One electron on the bare nuclei of C₃H₂ClNO (SMILES Clc1ncco1)

The 8 nuclei of C₃H₂ClNO are fixed by this idealized Z-matrix, in bohr and degrees:
Cl1
C2 Cl1 3.25
N3 C2 2.5 Cl1 122
C4 N3 2.6 C2 104 Cl1 180
C5 C4 2.6 N3 110 C2 0
O6 C5 2.55 C4 108 N3 0
H7 C4 2.05 N3 122 C2 180
H8 C5 2.05 C4 135 N3 180
One nonrelativistic electron in ℝ³ has H = −½Δ − Σ Zᵢ/rᵢ in atomic units. We enclose the deepest levels of this ion, C₃H₂ClNO⁵¹⁺.

Bounds are rounded outwards (lower ones down, upper ones up). Percentages come from the printed numbers.

Near a nucleus Z, the other 7 attract by Φ + U₁ + U₂ + …, where the multipole Uₗ has the angular mean square (Mₗrˡ)²/(2l+1), so M₁ is the field. Its 1s level should be near e = −Z²/2 − Φ. Distances are shown rounded, but all sums use them unrounded.
Cl1: Φ = 6/3.25 + 7/5.04 + 6/7.17 + 6/7.25 + 8/5.21 + 1/9.01 + 1/9.04 ≈ 6.656, so e ≈ −151.156. The fields, 0.57 from C2, 0.29 from O6, 0.28 from N3, 0.12 from C4 and 3 more, combine to M₁ = 1.34; M₂ = 0.290 and M₃ = 0.070.

Cutting space into disjoint balls and their exterior, with Neumann conditions, lowers every level. For a nucleus alone in a ball of radius d, the slopes of hydrogen's regular s and p solutions at Zd give floors, in units of Z²: Cl (d = 0.9) has its first two levels above −0.501×289 and −0.126×289; O (d = 0.6) has no level under −0.509×64; N (d = 0.7) has no level under −0.508×49; C (d = 0.7) has no level under −0.522×36; H (d = 0.6) has no level under −2.557. In O6's ball the others attract by at most Σ Z/(distance − 0.6) ≈ 17/4.61 + 6/2.02 + 7/3.68 + 6/3.57 + 6/1.95 + 1/5.56 + 1/3.33, which rounds up to 13.9. The exterior's potential is harmonic, so it is lowest on some ball's surface. For each ball, here are that attraction, the floors under its first two levels, and the floor under the potential on its surface.
ball | others | first | second | surface
Cl1 | 8.3 | −153.1 | −44.8 | −27.2
C2 | 18.7 | −37.5 | – | −27.3
N3 | 14.9 | −39.8 | – | −24.9
C4 | 14.7 | −33.5 | – | −23.3
C5 | 14.9 | −33.7 | – | −23.5
O6 | 13.9 | −46.5 | – | −27.3
H8 (the worst H) | 12.8 | −15.4 | – | −14.5
So at most one level lies under ρ = −46.5, set by O6's first level, and the ground energy is at least −153.1, against −1352 for the united atom. The balls tried give no ρ a full hartree above the 1s levels of C, N and O, so those aren't enclosed.

With that count, Temple's lower bound lies about σ²/(−46.5 − e) under the energy of a trial function with variance σ². A plain 1s has σ² ≈ M₁²/Z² + 9M₂²/2Z⁴ + 45M₃²/Z⁶. The factor 1 + Σ Uₗ(1/(lZ²) + r/((l+1)Z)), over l ≤ L, cancels those multipoles and gains about 9M₁²/4Z⁴ + 15M₂²/2Z⁶ + 525M₃²/8Z⁸.
Cl1: σ² ≈ 1.34²/289 + 0.290²/18560 + 0.070²/536390 ≈ 0.0062, and with every remainder bounded it is at most 0.0062, costing 0.0062/105 = 5.9×10⁻⁵. Polarizing gains 4.8×10⁻⁵ + 2.6×10⁻⁸ + 4.6×10⁻¹¹, and leaves σ² ≤ 5.0×10⁻⁶, 2.7×10⁻⁸, 1.7×10⁻⁸ for L = 1, 2, 3.

Temple's and Ritz's bounds take 90 ms of interval arithmetic. The table has the level's enclosure without polarization, its widths before rounding as L grows, and the best enclosure.
level | near | L=0 | widths at L=1, 2, 3 | best | width/Φ
1 | Cl1 | [−151.156236, −151.156176] | 5×10⁻⁸, 2×10⁻¹⁰, 2×10⁻¹⁰ | [−151.156224849, −151.156224848] | 2×10⁻⁸%

To more digits Cl1's e is in [−151.1561767, −151.1561766], so level 1 lies between 4.81×10⁻⁵ and 4.83×10⁻⁵ below it. The balls' −153.1 was 1.3% too low.